The 5pσ level of LiH³⁺ at R = 10 bohr

An electron in ℝ³ has H = −½Δ − 3/r_A − 1/r_B in atomic units, with A and B fixed 10 apart. In ξ = (r_A+r_B)/10 and η = (r_B−r_A)/10, 5pσ has axial angular momentum m = 0, 3 nodes in ξ and one node in η. We enclose the 5pσ eigenvalue E.

Bounds are rounded outwards (lower ones down, upper ones up). Gaps and percentages come from the printed numbers, unless stated otherwise.

At R = 0 the level is the 5p state of charge 4, at −8/25. 4sσ and 5pσ never cross, so at large R they end at −9/32 (n = 4 on A) and −9/50 (n = 5 on A), 5pσ with parabolic numbers n₁ = 3, n₂ = 1.

With E = −(1/50)p², 2r_Ar_B(H−E) splits into
X = −∂(ξ²−1)∂ + p²(ξ²−1) − 40ξ on ξ > 1 and Y = −∂(1−η²)∂ + p²(1−η²) − 20η on |η| < 1.
Let α be X's fourth eigenvalue, and β Y's second. Both grow with p, and they cancel at the p of 5pσ. So any p and λ with α ≥ λ ≥ −β prove E ≥ −(1/50)p², and the reverse inequalities prove the reverse.

For a lower bound take p = 3.51 and λ = −4.1, and put ν = 40/2p = 2000/351 and x = 7.02(ξ−1). Expand in Laguerre functions, f = e^(−x/2) Σ cₖLₖ(x). X is the diagonal 14.04(k+1/2) − ν(ν−1) − 40, plus D†D with D = x d/dx + x/2 − 1649/351. D†D is a sum of squares that link neighbouring k. Dropping the squares that reach k ≥ 5 can only lower X + 4.1. It leaves a diagonal tail ≥ 14.5 and this form, exact in the proof and rounded here:
−55.65c₀² − 41.61c₁² − 27.57c₂² − 13.53c₃² + 0.5107c₄² + (4.698c₀ + c₁)² + (3.698c₁ + 2c₂)² + (2.698c₂ + 3c₃)² + (1.698c₃ + 4c₄)².
Gaussian elimination, here and below on the exact form, gives the pivots −33.6 (c₀), −26.3 (c₁), −14.2 (c₂), 2.96 (c₃), 0.951 (c₄). Each negative one counts an eigenvalue under λ, and with 3 negative pivots, α ≥ −4.1.

On series Σ (2l+1)uₗPₗ(η) of Legendre polynomials, Y − 4.1 has the form Σ [(2l+1)(l²+l−24.1)uₗ² + 20(l+1)(uₗ−uₗ₊₁)² + 12.3201(l+1)(l+2)(uₗ−uₗ₊₂)²/(2l+3)]. Dropping the squares that reach l ≥ 7 leaves a tail ≥ 31.9 and this symmetric 7×7 band matrix:
l | diagonal | to l+1 | to l+2 | pivot
0 | 4.113 | −20 | −8.213 | 4.11
1 | 8.484 | −40 | −14.78 | −88.8
2 | 38.83 | −60 | −21.12 | 94.4
3 | 97.46 | −80 | −27.38 | 76.8
4 | 197.8 | −100 | −33.60 | 86.6
5 | 312.3 | −120 | – | 101
6 | 386.3 | – | – | 82.1
With one negative pivot, β ≥ 4.1 and E ≥ −(1/50)(3.51)² ≥ −0.2465.

For an upper bound keep every square, but set the coefficients with k ≥ 5 or l ≥ 7 to zero, which can only raise α and β. At p = 3.47, λ = −4.7 and ν = 2000/347, X + 4.7 gives
−55.82c₀² − 41.94c₁² − 28.06c₂² − 14.18c₃² − 0.2964c₄² + (4.764c₀ + c₁)² + (3.764c₁ + 2c₂)² + (2.764c₂ + 3c₃)² + (1.764c₃ + 4c₄)² + (0.7637c₄)²,
with pivots −33.1 (c₀), −26.1 (c₁), −14.2 (c₂), 2.76 (c₃), −1.75 (c₄), so α < −4.7. Y − 4.7 gives Σ [(2l+1)(l²+l−24.7)uₗ² + 20(l+1)(uₗ−uₗ₊₁)² + 12.0409(l+1)(l+2)(uₗ−uₗ₊₂)²/(2l+3)]:
l | diagonal | to l+1 | to l+2 | pivot
0 | 3.327 | −20 | −8.027 | 3.33
1 | 6.349 | −40 | −14.45 | −114
2 | 35.17 | −60 | −20.64 | 84.2
3 | 92.31 | −80 | −26.76 | 65.9
4 | 191.2 | −100 | −32.84 | 57.7
5 | 344.0 | −120 | – | 6.04
6 | 562.7 | – | – | −5961
With 2 negative pivots, β < 4.7 and E < −0.2408.

Keeping N Laguerre and L Legendre terms, and tuning p, gives these bounds on E. The spreads are the distances between the two bounds on α, and on β, at the true p.
N | L | α spread | β spread | lower | upper | gap/(−E) | time
0 | 0 | – | – | −0.501 | none | – | 8 ms
5 | 3 | 0.06 | 22 | −0.326 | −0.202 | 51% | 10 ms
5 | 5 | 0.06 | 5 | −0.261 | −0.236 | 10% | 10 ms
5 | 7 | 0.06 | 0.4 | −0.2451 | −0.2429 | 0.90% | 10 ms
6 | 9 | 7×10⁻⁵ | 0.004 | −0.243360 | −0.243338 | 0.0090% | 7 ms
6 | 11 | 7×10⁻⁵ | 1×10⁻⁵ | −0.24334074 | −0.24334029 | 0.00018% | 8 ms
8 | 13 | 3×10⁻⁸ | 2×10⁻⁸ | −0.24334050353 | −0.24334050328 | 1.0×10⁻⁷% | 7 ms
The first row, with no squares, solves 14p + 20/p − 400/p² = 58. With long cuts but one whole group of squares omitted, the bound is −0.362 without 20(1−η) (49% too low), −0.307 without D†D (26% too low) and −0.288 without p²(1−η²) (18% too low).

Uncertified, the eigenfunctions of X and Y for 5pσ have ⟨ξ⟩ = 1.937, ⟨ξ²⟩ = 4.469, ⟨η⟩ = 0.616 and ⟨η²⟩ = 0.451. So ⟨1/r_A⟩ = (1/5)(1.937 + 0.616)/(4.469 − 0.451) = 0.127, ⟨1/r_B⟩ = (1/5)(1.937 − 0.616)/(4.469 − 0.451) = 0.0658. Their unrounded values give ⟨−½Δ⟩ = 0.204 and, by the virial theorem, dE/dR = 0.0040.

Changing B's charge at R = 10, cuts that reach a gap of 0.01% before rounding give:
Z_B | p | N | L | E
0 | 3.0 | 5 | 10 | [−0.18001, −0.17999]
0.25 | 3.1 | 5 | 10 | [−0.19542, −0.19539]
0.5 | 3.2 | 6 | 10 | [−0.21110, −0.21109]
0.75 | 3.4 | 6 | 10 | [−0.22707, −0.22706]
1 | 3.5 | 6 | 9 | [−0.24336, −0.24333]
1.25 | 3.6 | 6 | 9 | [−0.25995, −0.25993]
1.5 | 3.7 | 6 | 9 | [−0.27689, −0.27687]